Ising model on the Shastry–Sutherland lattice: how to share the energy among clusters

The infinite Shastry–Sutherland lattice has sites (1,−2), (−2,−1), (2,1), (−1,2), repeated with periods (6,0) and (0,6), with metric R² = x² + y². Each site has a spin σ = ±1, and H = Σ J σᵢσⱼ, counting each pair once, with couplings labelled by symmetry class.

class | R² | example | pairs per site
1 | 8 | (4,−1) to (2,1) | 1/2
2 | 10 | (2,1) to (−1,2) | 2
3 | 20 | (−2,−1) to (2,1) | 1

Bound the ground-state energy per site, E₀, for (J₁, J₂, J₃) = (5, 3, 1), (8, 7, 2) and (12, −3, −1).

With spatial averages C = ⟨σᵢσⱼ⟩, the energy per site is E = (1/2)J₁C₁ + 2J₂C₂ + J₃C₃. If a cluster's energy ε averages to E over its symmetry images, then E₀ ≥ min ε. Equal shares divide each coefficient by the number of such terms in the cluster. Optimized shares, from a linear program, move weight between terms that are congruent under the lattice's symmetries. Consistent marginals also allow differences of congruent products that are not in H, which average to zero too. Every bound is checked exactly on all states. The clusters need not be nested, and a site's letter also stands for its value.

sites | cluster | terms in C₁, C₂, C₃ | states up to symmetry
5 | a (1,−2), b (2,1), c (−1,2), d (5,2), e (1,4) | 1, 4, 2 | 20
8 | a (5,−4), b (1,−2), c (7,−2), d (4,−1), e (2,1), f (−1,2), g (5,2), k (1,4) | 3, 8, 4 | 84
10 | a (2,−5), b (−1,−4), c (1,−2), d (−2,−1), e (4,−1), f (2,1), g (8,1), k (5,2), l (7,4), m (4,5) | 3, 12, 4 | 312
12 | a (2,−5), b (5,−4), c (1,−2), d (7,−2), e (−2,−1), f (4,−1), g (2,1), k (8,1), l (−1,2), m (5,2), o (1,4), p (4,5) | 3, 16, 8 | 1104

The 5-site cluster can be checked by hand. The table below lists its states up to symmetry and a flip of all spins, with their sums of the terms in C₁, C₂, C₃, and their energies.
For (5, 3, 1), equal shares for (C₁, C₂, C₃) are (5/2, 3/2, 1/2), which gives ε₁ ≥ −11/2. Adding (bc + be) − (ab + bd), which averages to 0, gives ε₁′ ≥ −7/2.
For (8, 7, 2), equal shares are (4, 7/2, 1), which gives ε₂ ≥ −11. Adding (3/2)(bc + be) − (3/2)(ab + bd), which averages to 0, gives ε₂′ ≥ −8.
For (12, −3, −1), equal shares are (6, −3/2, −1/2), which gives ε₃ ≥ −9. Adding −(bc + be) + (ab + bd), which averages to 0, gives ε₃′ ≥ −7.

abcde | sums of its terms | 2ε₁ | 2ε₁′ | 2ε₂ | ε₂′ | 2ε₃ | ε₃′
+++++ | 1, 4, 2 | 19 | 19 | 40 | 20 | −2 | −1
++++− | −1, 2, 0 | 1 | −3 | 6 | 0 | −18 | −7
+++−+ | 1, 2, 0 | 11 | 15 | 22 | 14 | 6 | 1
+++−− | −1, 0, 2 | −3 | −3 | −4 | −2 | −14 | −7
++−+− | 1, 0, −2 | 3 | −5 | 4 | −4 | 14 | 11
++−−+ | −1, 0, −2 | −7 | −7 | −12 | −6 | −10 | −5
++−−− | 1, −2, 0 | −1 | −5 | −6 | −6 | 18 | 11
+−+++ | 1, −4, 2 | −5 | −5 | −16 | −8 | 22 | 11
+−++− | −1, −2, 0 | −11 | −7 | −22 | −8 | −6 | −5
+−−+− | 1, 0, −2 | 3 | 11 | 4 | 8 | 14 | 3

For (5, 3, 1), take σ = −1 only where y ≡ 2 mod 3 (4-site cell). Its moments (C₁, C₂, C₃) are (−1, 0, −1), so E₀ ≤ −7/2. The table gives a lowest state of each cluster under equal shares, and its lower bounds. Gaps, in brackets, are relative to the ordering energy (a uniformly random configuration’s energy minus this one’s), 7/2. Consistent marginals gain nothing over optimized shares on these clusters.

sites | lowest state | equal | optimized
5 | +−++− | −11/2 (57%) | −7/2
8 | ++−−−++− | −23/6 (9.5%) | −7/2
10 | +−++−−++−+ | −23/6 (9.5%) | −7/2
12 | +−−+++−−−++− | −5 (43%) | −7/2

So E₀ = −7/2. On 5 sites equal shares pick +−++−, which, averaged over the cluster's symmetries, gives ⟨ab⟩ = −1 but ⟨bc⟩ = 0, although these are congruent.

For (8, 7, 2), take σ = −1 only where x ≡ 1 mod 2 (4-site cell). Its moments are (1, −1, 1), so E₀ ≤ −8. Gaps, in brackets, are relative to the ordering energy, 8. Consistent marginals gain nothing over optimized shares on these clusters. An entry “same” repeats the bound to its left.

sites | lowest state | equal | optimized
5 | +−++− | −11 (38%) | −8
8 | ++−−−++− | −25/3 (4.2%) | −8
10 | +−++−−++−+ | −8 | same
12 | +−−+++−−−++− | −10 (25%) | −8

So E₀ = −8.

For (12, −3, −1), take σ = −1 only where 3x − y ≡ 1, 11 mod 12 (8-site cell). Its moments are (−1, 0, 1), so E₀ ≤ −7. Gaps, in brackets, are relative to the ordering energy, 7. Consistent marginals gain nothing over optimized shares on these clusters.

sites | lowest state | equal | optimized
5 | ++++− | −9 (29%) | −7
8 | ++−+−+−− | −7 | same
10 | ++−−+−++−− | −7 | same
12 | +++−++−−+−−− | −19/2 (36%) | −7

So E₀ = −7.

The linear programs for the two largest clusters took 0.1 s on 10 sites and 0.4 s on 12 sites.